Error bounds on the dipole moment μ_z of quartet TiF

TiF has a bond of 1.78 Å, with z pointing from Ti to F. Ĥ is the Coulomb Hamiltonian of 9 electrons (22 more are frozen) in 9 orbitals: 8σ² 3π⁴ 9σ¹ 1δ² of Hartree–Fock (ROHF) in def2-TZVP, and the 3 virtual combinations closest to the MINAO space. Its rounded integrals define a finite-basis problem, not the continuum one. Energies are in mEh, with totals counted from E(ROHF) = −947.941 Eh. The spin-averaged Fock levels are 8σ −603 (93% on F), 3π −579 (96% on F), 9σ −99 (99% on Ti), 1δ −38 (100% on Ti), 4π 223 (97% on Ti) and 10σ 266 (92% on Ti). Percentages are uncertified weights of orbitals on atoms and, below, of vectors in excitations i → a of the ROHF determinant (only the largest are listed).

ψ is the lowest of 1472 ⁴A₂ states (in C₂v), and A is the dipole moment μ_z, Σqz over all charges q, about the centre of nuclear charge (in D). Operators are projected on these states. Enclose ⟨A⟩ in ψ from the means E, a and standard deviations σ, Δ of Ĥ, A in trial states φ: configuration interaction truncated by excitation rank. A sharp floor under the second level may be used. Bounds are rounded outwards. Widths are taken from the printed bounds; other table entries, intermediate steps and diagnostics use unrounded values.

As an exception, ratios quoted in the text come from the printed numbers. Bounds on sin θ are rounded up, and the worst-case cos θ down.

The one-electron matrix of A has the rounded eigenvalues −6.19, −5.96 (×2), 2.48, 2.5 (×2), 2.52 (×2), 5.98, and the frozen electrons add 20.91. Filling the unrounded ones from either end with 6 up spins and 3 down spins gives A₋ = −7.9 ≤ A ≤ A₊ = 50.5. Shell by shell, ROHF gives 20.908 (frozen electrons) − 2×5.773 (8σ) − 4×5.800 (3π) + 5.588 (9σ) + 2×2.500 (1δ) ≈ −3.25. The determinant's Δ² = 2×1.89² (8σ → 10σ) + 4×1.17² (3π → 4π) + 1.05² (9σ → 10σ) + … ≈ 3.71², and its σ² = 114² is 48% 8σ 3π → 4π 10σ, 28% 3π² → 4π² and 15% 8σ² → 10σ². The second ⁴A₂ level (89% 1δ² → 4π²), rounded down, is β = 54. A verified Cholesky factorization of Ĥ − β plus a rank-one term proves that only ψ lies below it (this step needs the whole matrix, and is not timed below).

Write ψ = φ cos θ + χ sin θ, with χ ⊥ φ. Any admixture of levels above β adds to the spread of φ's energy, so (Temple, Eckart) tan θ ≤ σ/(β − E), which for CISD is 56.29/(54 + 14.5): at worst, sin θ = 0.635 and cos θ = 0.7725. If B ⪰ 0 has mean b in φ, Cauchy–Schwarz gives ⟨B⟩ ≥ ⟨ψ|B|φ⟩²/b ≥ (b cos θ − Δ sin θ)²/b for a positive bracket (Weinhold). Here a = −2.95 and Δ = 3.840. For B = A + 7.9 the bracket is 4.95×0.7725 − 3.840×0.635 = 1.39, so ⟨A⟩ ≥ −7.9 + 1.39²/4.95 ≈ −7.6. For B = 50.5 − A the bracket is 53.45×0.7725 − 3.840×0.635 = 38.85, so ⟨A⟩ ≤ 50.5 − 38.85²/53.45 ≈ 22.3.

The same steps for each trial state, with the milliseconds taken to find it, give:
φ | dimension | ms | E | σ | a | Δ | sin θ ≤ | lower | upper
ROHF | 1 | <0.1 | 0.0 | 114 | −3.25 | 3.71 | 0.905 | A₋ | 43.4
CIS | 17 | 0.2 | −0.5 | 114 | −3.23 | 3.73 | 0.903 | A₋ | 43.3
CISD | 154 | 1 | −14.5 | 56.3 | −2.95 | 3.84 | 0.635 | −7.6 | 22.3
CISDT | 610 | 16 | −15.4 | 27.3 | −2.91 | 3.83 | 0.367 | −5.8 | 6.9
CISDTQ | 1165 | 130 | −15.8 | 8.71 | −2.90 | 3.83 | 0.124 | −3.9 | −1.1
CISDTQ5 | 1429 | 240 | −15.8 | 0.765 | −2.90 | 3.83 | 0.0110 | −2.98 | −2.80

The ROHF value, −3.251, is first excluded by CISDTQ5, and that proves that correlation in this space raises ⟨A⟩ by 0.27 to 0.46 D. ⟨A⟩ is negative, as CISDTQ is the first to prove, so that the F end is the negative one. The width at CISDTQ5 is 51% of 0.356, the distance from ROHF's −3.251 to the uncertified true −2.895.

Diagonalization (uncertified) gives E₀ = −15.83 and ⟨A⟩ = −2.895, and locates the slack. For some of the trial states, the table compares the bound on sin θ that an exact E₀ would allow with the true value, and then shows what the error χ is made of and how much it changes ⟨A⟩:
φ | E − E₀ | Eckart's √((E − E₀)/(β − E₀)) | true sin θ | χ | unsigned cosine of χ and (A − a)φ | linear term, sin 2θ ⟨χ, Aφ⟩ | ⟨A⟩ − a
CISD | 1.3 | 0.14 | 0.037 | 46% triples | 0.16 | 0.046 | 0.058
CISDT | 0.46 | 0.082 | 0.027 | 43% doubles | 0.053 | 0.011 | 0.016
CISDTQ | 0.023 | 0.019 | 0.0030 | 79% 5-fold excitations | 0.0082 | 0.00019 | 0.00035
CISDTQ5 | 0.00010 | 0.0013 | 0.00014 | 95% 6-fold excitations | 0.0028 | −3.1×10⁻⁶ | −2.5×10⁻⁶

At CISDT, the bound on sin θ is 14 times the truth: it allows for an error only 69.8 above E₀, while the root-mean-square excitation is 1010.

With CISDTQ5's sin θ ≤ 0.0110, other observables are bounded too:
observable | range | ROHF | a | Δ | lower | upper
occupation of 4π, the number of electrons in that shell | [0, 4] | 0 | 0.203 | 0.602 | 0.190 | 0.217
number of promoted electrons, the total occupation of the orbitals that ROHF leaves empty | [0, 6] | 0 | 0.210 | 0.614 | 0.196 | 0.225

Varying Ti–F, with new orbitals, CISDTQ5 gives:
Ti–F | β − E | σ | sin θ ≤ | range | a | Δ | lower | upper
1.60 Å | 98 | 0.745 | 0.00761 | [−7.2, 45.8] | −1.76 | 4.12 | −1.83 | −1.69
1.78 Å | 70 | 0.765 | 0.0110 | [−7.9, 50.5] | −2.90 | 3.83 | −2.98 | −2.80
2.00 Å | 43 | 0.735 | 0.0171 | [−8.9, 55.7] | −4.24 | 3.46 | −4.36 | −4.10
2.10 Å | 35 | 0.659 | 0.0191 | [−9.3, 58] | −4.83 | 3.30 | −4.96 | −4.68

So ⟨A⟩ falls at each step from 1.60 Å to 2.10 Å.